The second electron miniband of a GaAs/AlGaAs superlattice with five layers in 21 nm

At zero in-plane momentum, an electron's envelope u(z) has H = −(d/dz) p (d/dz) + V, with p = (38.1/m) meV nm² for a relative mass m. These model layers repeat without end:

layer | material | d (nm) | V (meV) | m
1 | Al0.2Ga0.8As | 3 | 165 | 0.084
2 | GaAs | 5 | 0 | 0.067
3 | Al0.1Ga0.9As | 3.5 | 85 | 0.075
4 | Al0.2Ga0.8As | 2.5 | 165 | 0.084
5 | GaAs | 7 | 0 | 0.067

Enclose miniband 2 for all Bloch vectors, in meV.

All bounds are rounded outwards (lower ones down, upper ones up). Widths, gaps and percentages come from the printed bounds.

A free (Neumann) cut lets u jump, so it can only lower the levels. A hard (Dirichlet) one forces u = 0, and can only raise them. Neither leaves any dependence on the Bloch vector. Cutting all five interfaces leaves boxes with levels V + p(jπ/d)², from j = 0 if free and j = 1 if hard. Here p ≈ 453.57, 568.66, 508.00, 453.57, 568.66 and pπ²/d² ≈ 497.40, 224.50, 409.29, 716.25, 114.54. Rounded outwards, the free levels start 0, 0, 85 and the hard ones 115, 225, 459.

Cutting through the middles of layers 1 and 4 leaves two wells.

between layers | lowest free levels ≥ | lowest hard levels ≤
1 and 4 | 47.0, 141.9 | 64.9, 217.5
4 and 1 | 32.9, 135.6 | 58.5, 235.9

Sorted, these put miniband 2 in [47.0, 64.9] and miniband 3 above 135.6, which proves a gap between them.

Each level is certified by a count. A layer's solution with end values u and w gives ⟨H − E⟩ = a(u² + w²) − 2buw, where q = √(|E − V|/p), a = pq cot qd and b = pq/sin qd (hyperbolic if E < V). Adding these forms gives an exact Schur complement, a cyclic matrix in which neighbouring interfaces couple by −b (the last by +b if u is antiperiodic). So the levels below E number Σ ⌊qd/π⌋, over layers with E > V, plus that matrix's negative pivots (Wittrick–Williams).

By Floquet theory the bottom of miniband 2 is the second antiperiodic level. At E = 55.2, with p and q unrounded in the later columns:

layer | E − V | q | qd | a | b
1 | −109.8 | 0.4920 | 1.476 | 247.761 | 107.625
2 | 55.2 | 0.3116 | 1.558 | 2.301 | 177.187
3 | −29.8 | 0.2422 | 0.848 | 178.350 | 129.114
4 | −109.8 | 0.4920 | 1.230 | 264.855 | 142.639
5 | 55.2 | 0.3116 | 2.181 | −123.865 | 216.177

From the interface before layer 1, the diagonal is 123.896, 250.062, 180.651, 443.205, 140.990 and the corner entry 216.177. These rounded entries have pivots 124, 157, −19.9, 1282, 1.1, of the same signs as the exact ones, so the count is 0 + 1 = 1 and the bottom is above 55.2.

The top of miniband 2 is the second periodic level. At E = 61.8:

layer | E − V | q | qd | a | b
1 | −103.2 | 0.4770 | 1.431 | 242.58 | 109.72
2 | 61.8 | 0.3297 | 1.648 | −14.56 | 188.03
3 | −23.2 | 0.2137 | 0.748 | 171.25 | 132.44
4 | −103.2 | 0.4770 | 1.192 | 260.24 | 144.63
5 | 61.8 | 0.3297 | 2.308 | −170.09 | 253.13

From the interface before layer 1, the diagonal is 72.49, 228.02, 156.69, 431.49, 90.15 and the corner entry −253.13. These rounded entries have pivots 72.5, 61.9, −414, 474, −6.1, of the same signs as the exact ones, so the count is 0 + 2 = 2 and the top is below 61.8.

Bisecting on the same count gives the levels for each choice of cut:

cut at | bottom ≥ | top ≤ | excess over the last row's width | time
every interface | 0 | 225 | 3351% | –
every barrier | 47.0 | 64.9 | 175% | 0.2 s
middle of layer 1 only | 48.8 | 64.1 | 135% | 66 ms on average
middle of layer 2 only | 49.3 | 134.3 | 1204% | –
middle of layer 3 only | 48.7 | 73.7 | 283% | –
middle of layer 4 only | 55.13 | 62.11 | 7.1% | –
middle of layer 5 only | 43.4 | 138.8 | 1363% | –
no cut | 55.21 | 61.73 | – | 51 ms

The free cut in layer 1 loses about 6.4 at the bottom. Adding γu² just after it and subtracting γu² just before it changes nothing in the uncut crystal, but makes the bound 53.93 at γ = 160, 55.21 at γ = 310 and 52.69 at γ = 630 meV nm. These γ are chosen from the uncut crystal's edge state, as about half, once and twice its p(du/dz)/u ≈ 315 there.

With no cut, the bottom is also at most 55.22 and the top at least 61.72, so the width lies in [6.50, 6.52]. Miniband 1 ends in [42.81, 42.82], so the gap below lies in [12.39, 12.41]. Miniband 3 starts in [139.28, 139.29], so the gap above lies in [77.55, 77.57].